Handy–Bessis bounds for the well x⁶ − 2x⁴ + 2x² + 2x

A particle on the whole line has H = p² + V, with V = x⁶ − 2x⁴ + 2x² + 2x and ħ = 2m = 1. Bound the lowest level, E₀.

Bounds, including derived ones, are rounded outwards (lower ones down, upper ones up). Widths come from the printed numbers.

The lowest state has no node, so μₜ = ∫xᵗψ dx are the moments of a positive measure. For a test function h, (H − E)h = R with
  R = −h″ + (x⁶ − 2x⁴ + 2x² + 2x − E)h.
At E = E₀, ∫Rψ dx = 0. Taking h = xᵗ gives
  μₜ₊₆ − 2μₜ₊₄ + 2μₜ₊₂ + 2μₜ₊₁ − Eμₜ − t(t − 1)μₜ₋₂ = 0
With μ₀ = 1, in terms of E, μ₁, μ₂, μ₃, μ₄ and μ₅,
  μ₆ = E − 2μ₁ − 2μ₂ + 2μ₄
  μ₇ = Eμ₁ − 2μ₂ − 2μ₃ + 2μ₅
  μ₈ = 2 + 2E − 4μ₁ − 4μ₂ + Eμ₂ − 2μ₃ + 2μ₄
  μ₉ = 6μ₁ + 2Eμ₁ − 4μ₂ − 4μ₃ + Eμ₃ − 2μ₄ + 2μ₅

Their Hankel matrix must be positive. For instance,
  μ₄μ₆ − μ₅² = Eμ₄ − 2μ₁μ₄ − 2μ₂μ₄ + 2μ₄² − μ₅² ≥ 0
Where that fails, some h has R > 0, which the integral above forbids at E₀. At E = −0.4,
  h = x⁴ + 3x³ − 4x² − 7x + 20
  h″ = 12x² + 18x − 8
  R = x¹⁰ + 3x⁹ − 6x⁸ − 13x⁷ + 30x⁶ + 22x⁵ − 41.6x⁴ − 20.8x³ + 12.4x² + 19.2x + 16
R is positive, with minimum 1.4 at x ≈ −1.01. As h > 0 too, the local energy E + R/h exceeds E, and E₀ > −0.4 (Barta).
At E = 1.6,
  h = x⁶ + 3x⁵ − 10x⁴ − 23x³ + 45x² + 43x − 66
  h″ = 30x⁴ + 60x³ − 120x² − 138x + 90
  R = x¹² + 3x¹¹ − 12x¹⁰ − 29x⁹ + 67x⁸ + 97x⁷ − 171.6x⁶ − 156.8x⁵ + 162x⁴ + 152.8x³ + 2x² − 62.8x + 15.6
R is positive, with minimum 1.7 at x ≈ 0.331. Here h changes sign at x ≈ −1.67 and 1.19. Kept only where h < 0, so that hR < 0, the test function is a trial state of energy below E, so E₀ < 1.6.
The table has the best bounds found as more moments are used, each with an exactly checked h. Diagonalization guides the search for E. The interval's width is relative to the first excitation energy, E₁ − E₀ ≈ 3.24.

moments up to | matrix size | E₀ | width | seconds
x⁶ | 4 | ≥ −1.1 | — | 0.02
x⁸ | 5 | ≥ −1.1 | — | 0.02
x¹⁰ | 6 | ≥ −0.1 | — | 0.03
x¹² | 7 | [0.59, 1.4] | 0.25 | 0.04
x¹⁴ | 8 | [0.59, 0.95] | 0.11 | 0.04
x¹⁶ | 9 | [0.60, 0.87] | 0.083 | 0.05
x²⁰ | 11 | [0.747, 0.796] | 0.015 | 0.07
x²⁴ | 13 | [0.7721, 0.7780] | 0.0018 | 0.1
x²⁸ | 15 | [0.7732, 0.77461] | 4.4×10⁻⁴ | 0.2
x³² | 17 | [0.77418, 0.77439] | 6.5×10⁻⁵ | 0.2
x⁴⁰ | 21 | [0.7742508, 0.7742559] | 1.6×10⁻⁶ | 0.4

Any positive factor may multiply both the measure and the test function, which changes the recursion. With moments up to x¹⁴, and factors scaled to the diagonalized state's size:

factor | E₀ | width
exp(−0.2x²) | [0.63, 1.01] | 0.12
exp(−0.5x²) | [0.68, 1.02] | 0.10
exp(−1.3x²) | [0.59, 0.84] | 0.077
exp(−0.1x⁴) | [0.69, 0.97] | 0.086
exp(−0.2x⁴) | [0.71, 0.94] | 0.071
exp(−0.6x⁴) | ≤ 1.07 | —

With the factor exp(−0.2x⁴),
  R = −h″ + 1.6x³h′ + (0.36x⁶ − 2x⁴ + 4.4x² + 2x − E)h
  0.36μₜ₊₆ − 2μₜ₊₄ + 0.4(4t + 11)μₜ₊₂ + 2μₜ₊₁ − Eμₜ − t(t − 1)μₜ₋₂ = 0
At E = 0.7,
  h = x⁸ + 2x⁷ − 6x⁶ − 10.6x⁵ + 17x⁴ + 26x³ − 26x² − 49x + 71.2
  h′ = 8x⁷ + 14x⁶ − 36x⁵ − 53x⁴ + 68x³ + 78x² − 52x − 49
  h″ = 56x⁶ + 84x⁵ − 180x⁴ − 212x³ + 204x² + 156x − 52
  R = 0.36x¹⁴ + 0.72x¹³ − 4.16x¹² − 7.816x¹¹ + 35.32x¹⁰ + 63.76x⁹ − 124.06x⁸ − 214.48x⁷ + 188.232x⁶ + 294.62x⁵ − 119.9x⁴ − 152.2x³ + 29.48x² + 20.7x + 2.16
R is positive, with minimum 0.10 at x ≈ −0.176. Also h > 0, so E₀ > 0.7.
At E = 1,
  h = x⁶ + 1.6x⁵ − 4x⁴ − 6.6x³ + 7.7x² + 16x − 19
  h′ = 6x⁵ + 8x⁴ − 16x³ − 19.8x² + 15.4x + 16
  h″ = 30x⁴ + 32x³ − 48x² − 39.6x + 15.4
  R = 0.36x¹² + 0.576x¹¹ − 3.44x¹⁰ − 5.576x⁹ + 24.772x⁸ + 40.8x⁷ − 63.24x⁶ − 102.32x⁵ + 57.32x⁴ + 86x³ − 11.3x² − 14.4x + 3.6
R is positive, with minimum 0.16 at x ≈ −0.762. Here h changes sign at x ≈ −2.32 and 1.33, so E₀ < 1.

moments up to | E₀ with this factor | width | seconds
x⁶ | ≥ −0.3 | — | 0.02
x⁸ | [−0.3, 3.2] | 1.1 | 0.04
x¹⁰ | [0.43, 1.7] | 0.39 | 0.04
x¹² | [0.43, 0.95] | 0.16 | 0.04
x¹⁴ | [0.71, 0.94] | 0.071 | 0.05
x¹⁶ | [0.72, 0.796] | 0.023 | 0.07
x²⁰ | [0.767, 0.7767] | 0.0030 | 0.1
x²⁴ | [0.7734, 0.77452] | 3.5×10⁻⁴ | 0.1
x²⁸ | [0.77417, 0.774282] | 3.5×10⁻⁵ | 0.2
x³² | [0.774246, 0.7742572] | 3.5×10⁻⁶ | 0.3
x⁴⁰ | [0.77425441, 0.77425451] | 3.1×10⁻⁸ | 0.5

E₀ is concave in the coefficient of x in V, with slope ⟨x⟩. The same method gives E₀ ≥ 0.8592255 at 1.8 and E₀ ≥ 0.6820944 at 2.2. The chords to E₀ ≤ 0.77425451 at 2 put ⟨x⟩ in [−0.461, −0.424], and diagonalization gives −0.443.

Perturbation theory about the oscillator 6.76x², whose lowest state is exp(−1.3x²), multiplies that state by 1 + h₁ + h₂ + …, with
  h₁ = (−202800x + 271707x² + 26325x⁴ − 16900x⁶)/527280
Its partial sums, of the terms as rounded, compare with the best bounds on E₀ as follows.

order | energy term | sum | (sum − nearer bound)/(E₁ − E₀)
0 and 1 | ≈ 1.5694 | 1.5694 | 0.25
2 | ≈ −0.3580 | 1.2114 | 0.13
3 | ≈ −0.1924 | 1.0190 | 0.076
4 | ≈ −0.1169 | 0.9021 | 0.039
5 | ≈ −0.0686 | 0.8335 | 0.018
6 | ≈ −0.0488 | 0.7847 | 0.0032

Let E* be the lowest level for V = x⁶ − 2x⁴ + 2x² + x. With test functions exp(−0.2x⁴) h,
  R = −h″ + 1.6x³h′ + (0.36x⁶ − 2x⁴ + 4.4x² + x − E)h
  0.36μₜ₊₆ − 2μₜ₊₄ + 0.4(4t + 11)μₜ₊₂ + μₜ₊₁ − Eμₜ − t(t − 1)μₜ₋₂ = 0
  μ₆ = (25E − 25μ₁ − 110μ₂ + 50μ₄)/9
  μ₇ = (25Eμ₁ − 25μ₂ − 150μ₃ + 50μ₅)/9
  μ₈ = (450 + 1250E − 1250μ₁ − 5500μ₂ + 225Eμ₂ − 225μ₃ + 790μ₄)/81
At E = 0.6,
  h = x⁴ − 3x² − x + 8.3
  h′ = 4x³ − 6x − 1
  h″ = 12x² − 6
  R = 0.36x¹⁰ − 3.08x⁸ − 0.36x⁷ + 19.788x⁶ + 3x⁵ − 40x⁴ − 9x³ + 25.32x² + 8.9x + 1.02
R is positive, with minimum 0.25 at x ≈ −0.176. Also h > 0, so E* > 0.6.
At E = 1.4,
  h = x⁶ + x⁵ − 5x⁴ − 4x³ + 12x² + 9x − 23
  h′ = 6x⁵ + 5x⁴ − 20x³ − 12x² + 24x + 9
  h″ = 30x⁴ + 20x³ − 60x² − 24x + 24
  R = 0.36x¹² + 0.36x¹¹ − 3.8x¹⁰ − 3.44x⁹ + 28.32x⁸ + 24.64x⁷ − 86.68x⁶ − 61.2x⁵ + 110.2x⁴ + 51.6x³ − 49x² − 11.6x + 8.2
R is positive, with minimum 0.50 at x ≈ 0.483. Here h changes sign at x ≈ −2.17 and 1.59, so E* < 1.4.
Moments up to x⁴⁰ put E* in [1.11961573, 1.11961585], and E* − E₀ in [0.34536122, 0.34536144].